Diffusion coefficient of an exclusion process whose hops depend on four neighbours

Each site of an infinite chain is empty (0) or holds a particle (1). Strings of adjacent sites change at these rates:
001000 ⇌ 000100: 1 both ways
001001 ⇌ 000101: 1 both ways
001010 ⇌ 000110: 1 both ways
001011 ⇌ 000111: 3 both ways
011000 ⇌ 010100: 1 both ways
011001 ⇌ 010101: 1 both ways
011010 ⇌ 010110: 3 both ways
011011 ⇌ 010111: 2 both ways
101000 ⇌ 100100: 1 both ways
101001 ⇌ 100101: 1 both ways
101010 ⇌ 100110: 1 both ways
101011 ⇌ 100111: 3 both ways
111000 ⇌ 110100: 3 both ways
111001 ⇌ 110101: 3 both ways
111010 ⇌ 110110: 2 both ways
111011 ⇌ 110111: 1 both ways
In equilibrium the sites are independent, and 0, 1 have probabilities 3/4, 1/4. Particles are conserved, so there is no gap: if nothing else is conserved, hydrodynamics predicts that a wave of small wave number k relaxes at the rate Dk². Bound the Green–Kubo coefficient D.

Bounds are rounded outwards (lower ones down, upper ones up). Percentages come from the printed bounds, and the one after “at least” is rounded down.

The density is 1/4, and the particle number's variance per site is χ = 3/16. By the Varadhan–Spohn formula, Dχ is the infimum of ΣPc(d + δG)². The sum is over the forward moves, of probability P, rate c and particle displacement d, and δG is the change in any weighted count G of local patterns. G = 0 gives Dχ ≤ (243/4096) + (81/4096) + (81/4096) + (27/4096)(3) + (81/4096) + (27/4096) + (27/4096)(3) + (9/4096)(2) + (81/4096) + (27/4096) + (27/4096) + (9/4096)(3) + (27/4096)(3) + (9/4096)(3) + (9/4096)(2) + (3/4096) = 123/512, so D ≤ 41/32.

Upper bounds. Let N count a pattern, with * for any site. Scaling one count optimally removes b²/A, where b = ΣPc·d·δG and A = ΣPc·δG². For G = N(1*111) − N(111*1), the flux Pc, in units of 1/524288, splits by (d, δG) as (1, −1): 11907, (1, 0): 108753, (1, 1): 5157, (1, 2): 135. The distinct gains from a pattern of up to 5 sites that contains no 0, alone or less its mirror image:
G | b | A | D ≤
N(1*11) | −81/16384 | 0.06125 | 1.280
N(1**11) | −81/16384 | 0.05850 | 1.280
N(1*111) | −405/65536 | 621/32768 | 1.271
N(1*11) − N(11*1) | −81/8192 | 0.1368 | 1.278
N(1**11) − N(11**1) | −81/8192 | 0.07745 | 1.275
N(1*111) − N(111*1) | −405/32768 | 0.03358 | 1.257

Lower bounds. Take other reversible rates a, of either sign, on the same moves, such that forward minus backward rates in a window equal h(window less its last site) − h(window less its first). Then ΣPa·δG = 0 for every G, and Cauchy–Schwarz gives Dχ ≥ (ΣPad)²/Σ(Pa²/c).
With each rule padded to 6 sites, take a = 1 for 001000→000100, 1 for 001001→000101, 1 for 001010→000110, 2 for 001011→000111, 1 for 011000→010100, 1 for 011001→010101, 2 for 011010→010110, 3 for 011011→010111, 1 for 101000→100100, 1 for 101001→100101, 1 for 101010→100110, 2 for 101011→100111, 2 for 111000→110100, 2 for 111001→110101, 3 for 111010→110110, 4 for 111011→110111. Then h = [**1**] + [**111] − [*1*11] + [*111*] − [11*1*] + [111**], where brackets test a pattern. So Dχ ≥ (57/256)²/(909/4096), and D ≥ 361/303.

Optimizing over all patterns, or all such rates, within a window:
sites | independent choices of a | D ≥ | D ≤ | seconds
2 | – | – | 1.282 | <0.01
3 | – | – | 1.282 | <0.01
4 | – | – | 1.278 | <0.01
5 | – | – | 1.2569 | 0.01
6 | 4 | 1.195 | 1.2555 | 0.03
7 | – | – | 1.2551 | 0.2
8 | 10 | 1.236 | 1.2550 | 0.7
10 | 32 | 1.2525 | – | 1

So 1.2525 ≤ D ≤ 1.2550, a width of 0.20% of the upper bound. The uncorrelated estimate G = 0 is too high by at least 2.0%. With the same rates at other densities (a on 8 sites, G on 7):
density | bound from G = 0 | D ≥ | D ≤
1/28 | 1.008 | 1.007 | 1.008
1/10 | 1.054 | 1.050 | 1.053
1/2 | 1.750 | 1.542 | 1.629
3/4 | 1.844 | 1.616 | 1.715